The scattering parameter of the finite-range potential r(1 − r³) in four dimensions, ℓ = 0, bounded by its Born series

In the continuum in four dimensions, H = −∇² + g v(r) (ħ = 1, mass ½), with v(r) = r(1 − r³) for r < 1 and v = 0 beyond. At zero energy and ℓ = 0 the radial function R approaches 1 − a/r². How tightly do N Born terms confine a at g = −15.1 and g = 100, and what changes with ℓ = 1?

Bounds are rounded outwards (lower ones down, upper ones up), as is the limit on the eigenvalues x, but coefficients in formulas go to the nearest. Percentages, except shares of μ, come from the printed numbers.

Expand R = Σ(−g)ⁿfₙ from the free solution f₀ = 1. Later orders are bounded and solve −fₙ₊₁″ − 3fₙ₊₁′/r = v fₙ with fₙ₊₁′(1) = −2fₙ₊₁(1). Then a = m₀g − m₁g² + m₂g³ − …, with mₙ = fₙ₊₁(1).

v f₀ = r − r⁴
f₁ = 1/12 − r³/15 + r⁶/48
m₀ = 3/80 = 0.0375
v f₁ = r/12 − 3r⁴/20 + 7r⁷/80 − r¹⁰/48
f₂ = 31/5760 − r³/180 + r⁶/320 − 7r⁹/7920 + r¹²/8064
m₁ = 27/12320 ≈ 0.002191558
v f₂ = 31r/5760 − 7r⁴/640 + 5r⁷/576 − 127r¹⁰/31680 + 149r¹³/147840 − r¹⁶/8064
f₃ = 26417/79833600 − 31r³/86400 + 7r⁶/30720 − 5r⁹/57024 + 127r¹²/5322240 − 149r¹⁵/37699200 + r¹⁸/2903040
m₂ = 1269/9574400 ≈ 0.0001325409
m₃ ≈ 8.053023×10⁻⁶, m₄ ≈ 4.896394×10⁻⁷, m₅ ≈ 2.977439×10⁻⁸, m₆ ≈ 1.810579×10⁻⁹

These are moments of a positive measure μ on the eigenvalues x of the Birman–Schwinger kernel K = √v (−∇²)⁻¹ √v, and a = ∫ g dμ/(1 + gx). Here Tr K = 1/12 ≈ 0.083333 and Tr K² = 11/2880 ≈ 0.0038194, which exceeds each x², so 0 < x < 1/16.1. For g > −16.1, Jensen's inequality for dμ shows that (3g/80)/(1 + 9g/154) is below a for repulsion and above it for attraction. For x dμ it gives a ≤ 3g/80 − (27g²/12320)/(1 + 329g/5440). For (1 − 16.1x)dμ, whose mean is (m₁ − 16.1m₂)/(m₀ − 16.1m₁) = 12879/495040, it gives a ≥ (17238g/4520813)/(1 + 12879g/495040) + 0.0336870g/(1 + 10g/161). With m₀m₂ − m₁² ≈ 1.6736×10⁻⁷, m₀m₃ − m₁m₂ ≈ 1.1517×10⁻⁸ and m₁m₃ − m₂² ≈ 8.1570×10⁻¹¹, the two-point Gauss rule sharpens the first formula to (3g/80 + 0.000389113g²)/(1 + 87759g/1275235 + 0.000487400g²). Decimals are shown rounded, while these formulas, the Born sums and the bounds use unrounded ones. The tables use such rules for N moments, fixing nodes at the ends of the range as needed (Radau, Lobatto), and gaps are relative to a as found by direct integration.

At g = −15.1 the sector has no bound state, since 15.1 < 16.1:
N | Born sum | lower | upper | gap
1 | −0.5662 | −9.12 | −0.56 | 129%
2 | −1.066 | −8.62 | −4.81 | 57%
3 | −1.522 | −8.29 | −6.32 | 30%
4 | −1.941 | −7.80 | −6.6340 | 18%
5 | −2.325 | −6.75 | −6.64140 | 1.6%
6 | −2.678 | −6.6470 | −6.6417704 | 0.079%
7 | −3.002 | −6.641846 | −6.64177516 | 0.0011%
Direct integration (uncertified) gives −6.64177528, so the four-term sum misses by 71% and the Gauss rule by 0.12%.

At g = 100 the series diverges, its radius being below m₀/m₁ ≈ 17.11:
N | Born sum | lower | upper | gap
1 | 3.750 | 0.520 | 3.75 | 537%
2 | −18.17 | 0.547 | 0.711 | 27%
3 | 114.4 | 0.573 | 0.641 | 11%
4 | −690.9 | 0.5990 | 0.629 | 5.0%
5 | 4205 | 0.5994 | 0.60177 | 0.39%
6 | −25570 | 0.601167 | 0.60167 | 0.084%
7 | 155500 | 0.601172 | 0.6012033 | 0.0052%
Direct integration (uncertified) gives 0.6011990, so the upper bound has 93% of the slack at N = 4. The hard sphere's a ≤ 1 beats the upper bound up to N = 1.

With ℓ = 1, R approaches r − a/r³, R/r = Σ(−g)ⁿfₙ, f₀ = 1 and −fₙ₊₁″ − 5fₙ₊₁′/r = v fₙ with fₙ₊₁′(1) = −4fₙ₊₁(1):
v f₀ = r − r⁴
f₁ = 1/24 − r³/21 + r⁶/60
m₀ = 3/280 ≈ 0.01071429
v f₁ = r/24 − 5r⁴/56 + 9r⁷/140 − r¹⁰/60
f₂ = 1/840 − r³/504 + r⁶/672 − r⁹/1820 + r¹²/11520
m₁ = 27/116480 ≈ 0.0002317995
v f₂ = r/840 − r⁴/315 + r⁷/288 − 89r¹⁰/43680 + 667r¹³/1048320 − r¹⁶/11520
f₃ = 11447/377395200 − r³/17640 + r⁶/18900 − r⁹/33696 + 89r¹²/8386560 − 667r¹⁵/298771200 + r¹⁸/4561920
m₂ = 18657/3408204800 ≈ 5.474143×10⁻⁶
m₃ ≈ 1.317240×10⁻⁷
Now Tr K = 1/24 ≈ 0.041667 and Tr K² = 13/20160 ≈ 0.00064484, so 0 < x < 1/39. For g > −39, (15675g/5369792)/(1 + 20799g/1901900) + 0.00779518g/(1 + g/39) ≤ a ≤ 3g/280 − (27g²/116480)/(1 + 691g/29260). At g = −15.1 that is −0.24488 ≤ a ≤ −0.24393, around the integrated −0.2442737, a gap of 0.39% instead of 30%. The Gauss rule (3g/280 + 0.0000783266g²)/(1 + 17451g/602900 + 0.000115296g²) gives a ≤ −0.2442670. Numerically, the largest x is 1/41.30 instead of 1/16.44, and its share of μ 86% instead of 95%.